The equation of state of the Hubbard model on the triangular tube

Spin-½ electrons move on an infinite one-dimensional lattice with sites A, B and C in each cell. Each cell's bonds, with the far end's cell offset in brackets, are of two types:
  α (legs): A–A(1), B–B(1), C–C(1), with t = 1
  β (rungs): A–B, A–C, B–C, with t = 1.5
Each site has four bonds.

  H = −Σ_bonds t T_ij + Σ_sites U d_i,

with T_ij = Σ_σ (c†_iσ c_jσ + h.c.), n_i = n_i↑ + n_i↓ and d_i = n_i↑ n_i↓. Here U = 16. Let e(n) be the ground-state energy per site at n electrons per site. What do bounds on it prove about the chemical potential, the charge gap at n = 1 and phase separation?

Bounds are rounded outwards (lower ones down, upper ones up), the lines' intercepts down and trial values Φ up; a tiny safety margin can shift even round values. Percentages come from the printed numbers.

Lower bounds come from Anderson's argument. In a symmetry-averaged state equivalent terms have equal means, so one cell of H − μ Σ n_i has the same mean as any cluster operator h with the same total coefficient for each type of term. That mean is at least the lowest level of h over all particle numbers. All sites are equivalent. The coefficients are optimized on the sites A0 B0 C0 A1, and then on A0 B0 C0 A1 B1 C1 A2 B2, there with T_ij and S_i·S_j allowed on further pairs (S_i the spin at i), in 8 s a point. Sites are named by position, so B1 is site B of cell 1. Upper bounds are from matrix-product states of bond dimension up to 56. The gap between the two is given relative to the energy that the upper bound gains over uncorrelated sites, filled at random so as to minimize just the on-site terms.

At n = 1, with sites numbered from 1 as listed, the coefficients on four sites, at μ = 7.26, round to
  h = −3 T_14 − 4.07(T_12 + T_13)/2 − 0.43 T_23 + 37.4 d_1 + 3.78(d_2 + d_3)/2 + 6.82 d_4 − 17.94 n_1 − 1.28(n_2 + n_3)/2 − 2.56 n_4.
With 0, 1, 2, … electrons the lowest levels are about 0.00, −18.95, −23.02, −24.15, −24.210, −23.13, −21.48, −16.00, 4.44. The proved minimum gives e ≥ [−24.2097 + 7.26 × 3]/3 ≥ −0.810. A separate certificate, not shown, has less rounded coefficients, and its own minimum over all particle numbers gives −0.809.

The table's other lower bounds, including all those on 8 sites, come from separate certificates that are not shown. Unless stated otherwise, what follows uses the better lower bound in each row. Each certificate holds at every density, as a line of slope μ below e(n).
n | lower bound, 4 sites | lower bound, 8 sites | upper bound | uncorrelated sites | gap | the better bound's line
1/6 | −0.834 | −0.802 | −0.761 | 0 | 5.4% | −0.098 − 4.229n
1/3 | −1.519 | −1.337 | −1.251 | 0 | 6.9% | −0.732 − 1.816n
1/2 | −2.014 | −1.445 | −1.394 | 0 | 3.7% | −1.592 + 0.294n
2/3 | −1.873 | −1.363 | −1.333 | 0 | 2.3% | −1.892 + 0.793n
5/6 | −1.497 | −1.066 | −0.981 | 0 | 8.7% | −3.087 + 2.425n
1 | −0.809 | −0.450 | −0.387 | 0 | 16% | −8.427 + 7.977n
4/3 | 3.682 | 3.996 | 4.086 | 5.333 | 7.2% | −16.522 + 15.388n
5/3 | 9.499 | 9.615 | 9.700 | 10.667 | 8.8% | −20.849 + 18.278n
11/6 | 12.749 | 12.749 | 12.782 | 13.333 | 6.0% | −23.001 + 19.5n
Exactly, e(0) = 0 and e(2) = 16.

Since e is convex, its slopes on either side of n lie between those of any chords to a lower and a higher density. The best chords give:
  n = 1/6: μ ≥ (−0.802 − 0)/(1/6) ≥ −4.82 and μ ≤ (−1.251 + 0.802)/(1/6) ≤ −2.69
  n = 1/3: μ ≥ (−1.337 + 0.761)/(1/6) ≥ −3.46 and μ ≤ (−1.394 + 1.337)/(1/6) ≤ −0.34
  n = 1/2: μ ≥ (−1.445 + 1.251)/(1/6) ≥ −1.17 and μ ≤ (−1.333 + 1.445)/(1/6) ≤ 0.68
  n = 2/3: μ ≥ (−1.363 + 1.394)/(1/6) ≥ 0.18 and μ ≤ (−0.981 + 1.363)/(1/6) ≤ 2.30
  n = 5/6: μ ≥ (−1.066 + 1.333)/(1/6) ≥ 1.60 and μ ≤ (−0.387 + 1.066)/(1/6) ≤ 4.08
  n = 1: μ ≥ (−0.450 + 0.981)/(1/6) ≥ 3.18 and μ ≤ (4.086 + 0.450)/(1/3) ≤ 13.61
  n = 4/3: μ ≥ (3.996 + 0.387)/(1/3) ≥ 13.14 and μ ≤ (9.700 − 3.996)/(1/3) ≤ 17.12
  n = 5/3: μ ≥ (9.615 − 4.086)/(1/3) ≥ 16.58 and μ ≤ (12.782 − 9.615)/(1/6) ≤ 19.01
  n = 11/6: μ ≥ (12.749 − 9.700)/(1/6) ≥ 18.29 and μ ≤ (16 − 12.749)/(1/6) ≤ 19.51
The charge gap at n = 1, the jump of the slope, is at most 13.61 − 3.18 = 10.43. Chords cannot show that it is positive.

If two densities coexist, e is linear between them. That rules out these pairs, and any that enclose them:
  0 and 1/3: mixed with weights 1/2 and 1/2, they have energy at least −0.669, but e(1/6) ≤ −0.761;
  1/6 and 1/2: mixed with weights 1/2 and 1/2, they have energy at least −1.124, but e(1/3) ≤ −1.251;
  1/3 and 2/3: mixed with weights 1/2 and 1/2, they have energy at least −1.350, but e(1/2) ≤ −1.394;
  1/2 and 5/6: mixed with weights 1/2 and 1/2, they have energy at least −1.256, but e(2/3) ≤ −1.333;
  2/3 and 1: mixed with weights 1/2 and 1/2, they have energy at least −0.907, but e(5/6) ≤ −0.981;
  5/6 and 4/3: mixed with weights 2/3 and 1/3, they have energy at least 0.621, but e(1) ≤ −0.387;
  1 and 5/3: mixed with weights 1/2 and 1/2, they have energy at least 4.582, but e(4/3) ≤ 4.086;
  4/3 and 11/6: mixed with weights 1/3 and 2/3, they have energy at least 9.831, but e(5/3) ≤ 9.700;
  5/3 and 2: mixed with weights 1/2 and 1/2, they have energy at least 12.807, but e(11/6) ≤ 12.782.

At a given μ the density minimizes e − μn. A line a + sn and a trial value Φ of e − μn then require a + (s − μ)n ≤ Φ.
  At μ = 0.5 the state with n = 2/3 reaches −1.666, so n ≥ (−1.666 + 0.732)/(−1.816 − 0.5) ≥ 0.40 and n ≤ (−1.666 + 3.087)/(2.425 − 0.5) ≤ 0.74.
  At μ = 5.5 the state with n = 1 reaches −5.887, so n ≥ (−5.887 + 3.087)/(2.425 − 5.5) ≥ 0.91 and n ≤ (−5.887 + 8.427)/(7.977 − 5.5) ≤ 1.03.
  At μ = 10 the state with n = 1 reaches −10.387, so n ≥ (−10.387 + 8.427)/(7.977 − 10) ≥ 0.96 and n ≤ (−10.387 + 16.522)/(15.388 − 10) ≤ 1.14.
  At μ = 15 the state with n = 4/3 reaches −15.914, so n ≥ (−15.914 + 8.427)/(7.977 − 15) ≥ 1.06 and n ≤ (−15.914 + 20.849)/(18.278 − 15) ≤ 1.51.